Weighted cluster bounds for the t–J model on the Cairo pentagonal lattice at n = 1/4

Spin-½ electrons move on an infinite two-dimensional lattice with sites A, B, C, D, E and F in each cell, and the operators c are projected so that no site is doubly occupied. Each cell's bonds, with the far end's cell offset in brackets, are of two types:
  α: A–C, A–E, B–D, B–E, B–F(1,0), D–A(1,0), B–C(0,1), F–A(0,1)
  β: C–D, E–F
Coordination numbers are 4 for A and B, and 3 for C, D, E and F.

  H = Σ_bonds [−t T_ij + J(S_i·S_j − (1/4) n_i n_j)],

with T_ij = Σ_σ (c†_iσ c_jσ + h.c.), n_i = n_i↑ + n_i↓ and S_i the spin at i. Here t = −1 and J = 0.5. There are n = 1/4 electrons per site, or 3/2 per cell, and e is the ground-state energy per site. How well do clusters of 2 to 10 sites bound e from below?

Bounds are rounded outwards (lower ones down, upper ones up), and levels are rounded down unless marked “about”; a tiny safety margin can shift even round values. Unless stated otherwise, gaps and percentages come from the printed numbers.

Single bonds. Sharing each site's terms equally among its bonds writes H − μ Σ n_i, with μ = −3.5, as a sum of two-site operators h.
  α, 8 per cell (1 = A, 2 = C): h = T_12 + 0.5 S_1·S_2 − 0.125 n_1 n_2 + 0.875 n_1 + (7/6) n_2. With N = 0 to 2 electrons the lowest levels are 0, 49/48 − (1/48)√2353 ≥ 0.0102 and 37/24.
  β, 2 per cell (1 = C, 2 = D): h = T_12 + 0.5 S_1·S_2 − 0.125 n_1 n_2 + (7/6)(n_1 + n_2). The levels are 0, 1/6 and 11/6.
A cell has ⟨Σ n_i⟩ = 1.5, so e ≥ [8 × (0) + 2 × (0) − 3.5 × 1.5]/6 = −0.8750.

Upper bounds come from trial states. Uncorrelated sites, filled at random, have energy −5/384. A Fermi sea with one fixed spin direction on each site (a net spin of 0.12 per site) gives e ≤ −0.5979. Separate strips holding 9/10 of the bonds, in matrix-product states of bond dimension 50, give e ≤ −0.5623. A gap is the distance from a lower bound to −0.5979, relative to the energy −5/384 + 0.5979 ≈ 0.5849 gained over the uncorrelated sites.

Anderson's clusters. Averaging a ground state over the lattice's symmetries keeps its energy and gives equivalent terms equal means. The equivalent sites are A ~ B and C ~ D ~ E ~ F. So if a cluster operator h has the same total coefficient, for each type of term, as one cell of H − μ Σ n_i, then 6e − 1.5μ = ⟨h⟩, which is at least the lowest level λ of h over all sectors of particle number and Sᶻ. Each bound has its own best μ, and a cluster's means refer to a mixture of the lowest states of h with the right density. The table gives the lower bound on e when each total is shared equally, and when the shares are optimized. Sites are named by position, so B10 is site B of cell (1,0).
row | sites | shape | bonds | largest sector | equal weights | optimized | gap | seconds
(a) | A00 C00 D00 | path | 1α 1β | 6 | −1.0308 | −0.8431 | 42% | <0.1
(b) | A00 C00 D00 E00 | path | 2α 1β | 12 | −0.9094 | −0.8431 | 42% | <0.1
(c) | A00 B00 E00 F00 | star | 2α 1β | 12 | −0.9949 | −0.8335 | 40% | <0.1
(d) | A00 B00 C00 D00 E00 | 5-ring | 4α 1β | 30 | −0.6942 | −0.6831 | 15% | <0.1
(e) | A00 B00 C00 D00 A10 | tree | 3α 1β | 30 | −0.8120 | −0.7940 | 34% | <0.1
(f) | A00 B00 C00 D00 E00 F00 | 5-ring, one dangling site | 4α 2β | 90 | −0.7869 | −0.6831 | 15% | 0.1
(g) | B00 A01 B01 C01 D01 A11 | tree | 4α 1β | 90 | −0.7790 | −0.7790 | 31% | <0.1
(h) | A00 B00 C00 D00 E00 F00 C01 | 5-ring, two dangling sites | 5α 2β | 210 | −0.7801 | −0.6831 | 15% | 0.3
(i) | A00 B00 D00 E00 F00 C01 F10 | tree | 5α 1β | 210 | −0.8793 | −0.7621 | 28% | 0.2
(j) | B00 D00 A10 B10 E10 F10 A11 C11 | two 5-rings | 8α 1β | 560 | −0.7206 | −0.6742 | 13% | 0.4
(k) | B00 C00 D00 A10 B10 E10 F10 A11 | 5-ring, three dangling sites | 6α 2β | 560 | −0.8044 | −0.6831 | 15% | 0.7
(l) | A00 B00 C00 D00 E00 F00 A01 C01 F10 | two 5-rings, one dangling site | 8α 2β | 1680 | −0.7282 | −0.6762 | 13% | 2
(m) | A00 B00 C00 D00 E00 F00 C01 A10 F10 | 5-ring, four dangling sites | 7α 2β | 1680 | −0.8027 | −0.6808 | 14% | 2
(n) | B00 D00 C01 D01 A10 B10 E10 F10 A11 C11 | three 5-rings | 10α 2β | 4200 | −0.6901 | −0.6618 | 11% | 6
(o) | B00 C00 D00 E00 C01 A10 B10 E10 F10 A11 | 5-ring, five dangling sites | 8α 2β | 4200 | −0.8064 | −0.6726 | 13% | 8
With equal weights (f), (g), (h), (i), (j), (k), (l), (m) and (o) each lose to some smaller cluster. Optimized, (d) with 5 sites beats every equal-weight row.

Number the sites as listed, from 1. Row (a) has bonds α 12, β 23. Its optimized weights, at μ = −3.37, round to
  h = 8 T_12 + 2 T_23 + 4 S_1·S_2 + S_2·S_3 − n_1 n_2 − 0.25 n_2 n_3 + 6.74 n_1 + 11.48 n_2 + 2 n_3.
With 0, 1, 2, … electrons the lowest levels are about 0.000, −0.005, 2.19, 15.92. The proved minimum gives e ≥ [−0.0046 − 3.37 × 1.5]/6 ≥ −0.8433. A separate certificate, not shown, has less rounded coefficients, and its own minimum over all particle numbers gives −0.8431.

Row (c) has bonds α 13 23, β 34. Its optimized weights, at μ = −2.17, round to
  h = 8(T_13 + T_23)/2 + 2 T_34 + 4(S_1·S_3 + S_2·S_3)/2 + S_3·S_4 − (n_1 n_3 + n_2 n_3)/2 − 0.25 n_3 n_4 + 4.34(n_1 + n_2)/2 + 8.41 n_3 + 0.27 n_4.
The levels are about 0.00, −1.746, −1.745, 0.36, 9.61. The proved minimum gives e ≥ [−1.7460 − 2.17 × 1.5]/6 = −0.8335.

Row (d) has bonds α 13 15 24 25, β 34. Its optimized weights, at μ = −2.73, round to
  h = 4(T_13 + T_24)/2 + 4(T_15 + T_25)/2 + 2 T_34 + 2(S_1·S_3 + S_2·S_4)/2 + 2(S_1·S_5 + S_2·S_5)/2 + S_3·S_4 − 0.5(n_1 n_3 + n_2 n_4)/2 − 0.5(n_1 n_5 + n_2 n_5)/2 − 0.25 n_3 n_4 + 5.46(n_1 + n_2)/2 + 6.92(n_3 + n_4)/2 + 4 n_5.
The levels are about 0.000, −0.003, −0.005, 2.70, 6.80, 13.26. The proved minimum gives e ≥ [−0.0050 − 2.73 × 1.5]/6 ≥ −0.6834. A separate certificate with less rounded coefficients gives −0.6831.

Row (j) has bonds α 12 16 23 35 45 48 67 78, β 56. In its certificate, at μ = −2.53, h is the sum over rows of the coefficient times the average of the operators.
operators | equal share | mean at equal shares (uncertified) | optimized coefficient, rounded
T_ij on α bonds, total 8:
  T_12, T_23, T_48, T_78 | 1/2 | −0.29 | 4.16
  T_16, T_35, T_45, T_67 | 1/2 | −0.49 | 3.84
S_i·S_j on α bonds, total 4:
  S_1·S_2, S_2·S_3, S_4·S_8, S_7·S_8 | 1/2 | 0.003 | −0.8
  S_1·S_6, S_3·S_5, S_4·S_5, S_6·S_7 | 1/2 | 0.01 | 4.8
n_i n_j on α bonds, total −1:
  n_1 n_2, n_2 n_3, n_4 n_8, n_7 n_8 | 1/2 | 0.01 | 0.42
  n_1 n_6, n_3 n_5, n_4 n_5, n_6 n_7 | 1/2 | 0.03 | −1.42
n_i on C, D, E and F, total 10.12:
  n_2, n_8 | 1/2 | 0.13 | 3.41
  n_5, n_6 | 1/2 | 0.37 | 6.71
The terms that leave no choice add 2 T_56 + S_5·S_6 − 0.25 n_5 n_6 + 5.06(n_1 + n_3 + n_4 + n_7)/4.
The levels are about 0.00, −0.20, −0.251, −0.254, 0.36, 2.02, 4.86, 7.86, 11.36. The proved minimum gives e ≥ [−0.2539 − 2.53 × 1.5]/6 ≥ −0.6749. A separate certificate with less rounded coefficients gives −0.6742. Equal weights let ⟨n_5⟩ exceed ⟨n_2⟩ by 0.24, and the optimum brings both to about 0.23.

Reweighting (j) gains 0.0464, or 38% of its gap at equal weights. By the unrounded bounds of separate runs, reweighting only n_i gives 99% of that gain, only T_ij gives 70%, only n_i n_j gives 18% and only S_i·S_j gives 8%. Reweighting all but n_i gives 88%, all but T_ij gives over 99%, all but n_i n_j gives over 99% and all but S_i·S_j gives over 99%.

The gap 0.0763 of (j) splits among the terms of H by the difference of their uncertified means:
term | coefficient per site | mean in the bound | in the best trial state | part of the gap
T_ij on α bonds | 4/3 | −0.4115 | −0.3799 | 0.042
T_ij on β bonds | 1/3 | −0.3758 | −0.2743 | 0.034
S_i·S_j on α bonds | 2/3 | 0.0051 | 0.0081 | 0.002
n_i n_j on α bonds | −1/6 | 0.0217 | 0.0326 | −0.002
S_i·S_j on β bonds | 1/6 | 0.0034 | 0.0070 | 0.001
n_i n_j on β bonds | −1/24 | 0.0154 | 0.0280 | −0.001

Result: −0.6618 ≤ e ≤ −0.5979, a gap of 11%. The lower bound comes from row (n), by a separate certificate that is not shown.